Inner projections for two electrons on a 4-sphere

Two electrons on the surface of a 4-sphere in ℝ⁵ have H = −½(∇₁² + ∇₂²) + V, with V = 20/r along the chord r, for unit radius. For a radius of 20 bohr the energy is E/400 hartree. E is the third level of symmetry ³Pᵉ, whose states are functions of r times x₁y₂ − x₂y₁.

Bounds are rounded outwards (lower ones down, upper ones up). Gaps come from the printed numbers.

Write the state as f(r) times the free state with orbital momenta 1 and 1. On f, H = 4 + K + V, and means ⟨…⟩ have the weight r⁵(4 − r²)² on [0, 2]. Here Krᵏ = ¼k(k + 10) rᵏ − k(k + 4) rᵏ⁻², so Kr = −5/r + (11/4)r, Kr² = −12 + 6r², Kr³ = −21r + (39/4)r³ and Kr⁴ = −32r² + 14r⁴. Its levels are 0, 6, 14, 24, 36, 50, … ⟨Krᵏ⟩ = 0 and ⟨r⟩ = 320/231 give ⟨r⁻¹⟩ = 16/21, ⟨r²⟩ = 2, ⟨r³⟩ = 1280/429, ⟨r⁴⟩ = 32/7, ⟨r⁵⟩ = 1024/143, ⟨r⁶⟩ = 80/7, ⟨r⁷⟩ = 4096/221, ⟨r⁸⟩ = 640/21 and ⟨r⁹⟩ = 16384/323.

Schwarz's inequality gives V ≥ |g⟩⟨g|/⟨g²/V⟩ for any g. Choosing g = (K − ε)f makes this weaker repulsion solvable: it lifts as many of K's levels above ε as the quadratic form G = ⟨fg⟩ + ⟨g²/V⟩ has negative directions. Try f = 1 − (7/6)r² + (7/24)r⁴, with Kf = 14 − (49/3)r² + (49/12)r⁴ and 1/V = r/20:
⟨f²⟩ = ⟨1 − (7/3)r² + (35/18)r⁴ − (49/72)r⁶ + (49/576)r⁸⟩ = 1 − 14/3 + 80/9 − 70/9 + 70/27 = 1/27
⟨rf²⟩ = ⟨r − (7/3)r³ + (35/18)r⁵ − (49/72)r⁷ + (49/576)r⁹⟩ = 320/231 − 8960/1287 + 17920/1287 − 25088/1989 + 12544/2907 = 142400/2909907.
So G = (7120/2909907)(ε − 14)² − (1/27)(ε − 14), negative from 14.000 to 29.137. K's next level is 24, so this proves only E − 4 ≥ 24.

At ε = 31.219, two of four levels must be lifted:
f = −0.016819 − 0.42504r + r² − 0.73084r³ + 0.17184r⁴
g ≈ 2.1252/r − 11.4749 + 27.4481r − 30.7179r² + 15.6904r³ − 2.95891r⁴ (used unrounded)
⟨fg⟩ ≈ −0.0007697
⟨g²/V⟩ ≈ 0.0004116;
f = 1 − 8.1923r + 21.707r² − 19.197r³ + 5.3084r⁴
g = 40.9615/r − 291.703 + 636.3635887r − 717.297633r² + 412.140393r³ − 91.4053396r⁴
⟨fg⟩ ≈ −2.657597
⟨g²/V⟩ ≈ 2.657400.
G ≈ [[−0.0003581, 2.74×10⁻⁶], [2.74×10⁻⁶, −0.000197]] is negative definite, so E − 4 ≥ 31.219. Bazley's projection on 3, 4, 8, 16 and 32 of K's eigenfunctions gives 24.000, 31.2933, 31.29569, 31.295925 and 31.29593926.

Building f from the first n of 1, r, r², …, with Rayleigh–Ritz in the same, encloses E − 4. Gaps are relative to V's shift of this level, about 17.3.
n | lower | upper | gap | time
6 | 31.2927 | 31.2988 | 0.035% | 20 ms
8 | 31.2959398714 | 31.2959398762 | 2.8×10⁻⁸% | 30 ms
So 35.2959398714 ≤ E ≤ 35.2959398762.